Vibrational levels v = 0 to 6 of ³⁷Cl¹⁸O⁻

The ¹Σ⁺ state of ³⁷Cl¹⁸O⁻, not rotating, is modelled in cm⁻¹ on the whole line by

H = −4.512 d²/dx² + V, V = 21320y² − 600y³ + 2700y⁴ + 1600y⁵ + 1100y⁶, y = 1 − e⁻ˣ < 1.

Here x = 1.8(r − 1.697) for a bond length r in Å, and the reduced mass 12.105 u gives the kinetic coefficient K = 4.512. V was fitted to CCSD(T)/def2-TZVPPD energies from 1.46 to 2.11 Å (rms error 0.7 cm⁻¹ about its unrounded minimum) and made to keep a single well outside that range; the rounded numbers define H.

Enclose the eigenvalues E₀ < … < E₆. Could a single Morse curve have these 7 levels? All claims are about this model, not about experiment.

Bounds, including derived ones and any figure marked "at least", are rounded outwards (lower ones down, upper ones up). Unless stated otherwise, widths and differences come from the printed numbers.

A lower bound on E₆ from a trial function needs one on E₇ first. The Morse curve M = 22000(y − 0.001)² − 43 lies under V, since V − M ≈ 42.98 + 44y − 680y² − 600y³ + 2700y⁴ + 1600y⁵ + 1100y⁶ is never negative for y ≤ 1 (Sturm's theorem). Its levels, 629.4937(v + ½) − 4.512(v + ½)² − 43, are lower bounds by the min–max principle: E₀ ≥ 270.6, E₁ ≥ 891.0, E₂ ≥ 1502.5, E₃ ≥ 2104.9, E₄ ≥ 2698.3, E₅ ≥ 3282.7, E₆ ≥ 3858.0 and E₇ ≥ 4424.4.

As trial functions take φ_v = exp(−(68.93 − v)x − 69.5e⁻ˣ) L_v^(137.86 − 2v)(139e⁻ˣ), with L a Laguerre polynomial. They are the eigenfunctions of a Morse curve close to 21794(y − 0.00101)², and their mean energies ε and variances σ² are rational. Kato's inequalities, ε − σ²/(β − ε) ≤ E_v ≤ ε + σ²/(ε − α) for E_(v−1) ≤ α < ε < β ≤ E_(v+1), pass each level's best bound so far to its neighbour. Going down, the first step is 3873.6549 − 155.58/(4424.4 − 3873.6549) for E₆. Going up from E₀ ≤ 309.441, the first step is 922.0958 + 36.13/612.6548 for E₁.

v | ε | σ² | lower | upper
0 | 309.4409 | 20.22 | 309.407 | 309.441
1 | 922.0958 | 36.13 | 922.036 | 922.155
2 | 1527.1861 | 52.52 | 1527.098 | 1527.273
3 | 2124.8031 | 63.192 | 2124.696 | 2124.909
4 | 2715.0334 | 70.933 | 2714.911 | 2715.154
5 | 3297.9585 | 91.294 | 3297.799 | 3298.116
6 | 3873.6549 | 155.58 | 3873.372 | 3873.926

Lehmann's method uses all functions at once: if (H − λ)(H − 4424.4) is negative on a j-dimensional space, at least j levels lie between λ and 4424.4, and as at most 7 lie below that, E_(7−j) > λ. Take exp(−(62.93 + k)x − 69.5e⁻ˣ) for k = 0, …, N − 1, which span φ₀ to φ₆ at N = 7. With Ritz values from above, the widths for some of the levels, in parts per million of the fundamental (612.7 cm⁻¹), are as follows. The first row is the table above, and the others are taken before rounding. Only the first row's time includes optimizing the exponents.

functions | E₀ | E₁ | E₃ | E₄ | E₅ | E₆ | time
one each | 55 | 190 | 350 | 400 | 520 | 900 | 700 ms
N = 7 | 0.0039 | 0.16 | 14 | 39 | 100 | 430 | 7 ms
N = 11 | <0.001 | <0.001 | <0.001 | 0.0012 | 0.012 | 46 | 10 ms
N = 15 | <0.001 | <0.001 | <0.001 | <0.001 | <0.001 | 0.0032 | 10 ms

Combining the same 7 functions divides the width by 14000 for E₀, and by 2.1 for E₆. For v = 4, ε is provably below E_v (by 0.0030), so the mean alone would have been a false upper bound. The best of these enclosures for ³⁷Cl¹⁸O⁻, rounded outwards, are:

v | E_v | E_v − 2E_(v−1) + E_(v−2)
0 | [309.42103, 309.42104] | –
1 | [922.07700, 922.07701] | –
2 | [1527.17558, 1527.17559] | [−7.55741, −7.55737]
3 | [2124.80301, 2124.80302] | [−7.47117, −7.47113]
4 | [2715.03643, 2715.03644] | [−7.39403, −7.39399]
5 | [3297.94455, 3297.94456] | [−7.32532, −7.32528]
6 | [3873.58822, 3873.58824] | [−7.26447, −7.26442]

A Morse spectrum has equal second differences, so these levels are not one. Extrapolating it from the lowest three gives 15E₂ − 24E₁ + 10E₀ for v = 6. That lies in [3871.99576, 3871.99625], and is too low by at least 1.5 cm⁻¹.

Gaps and ratios use the printed bounds unless stated. Intermediate decimals and uncertified values are each rounded from full precision.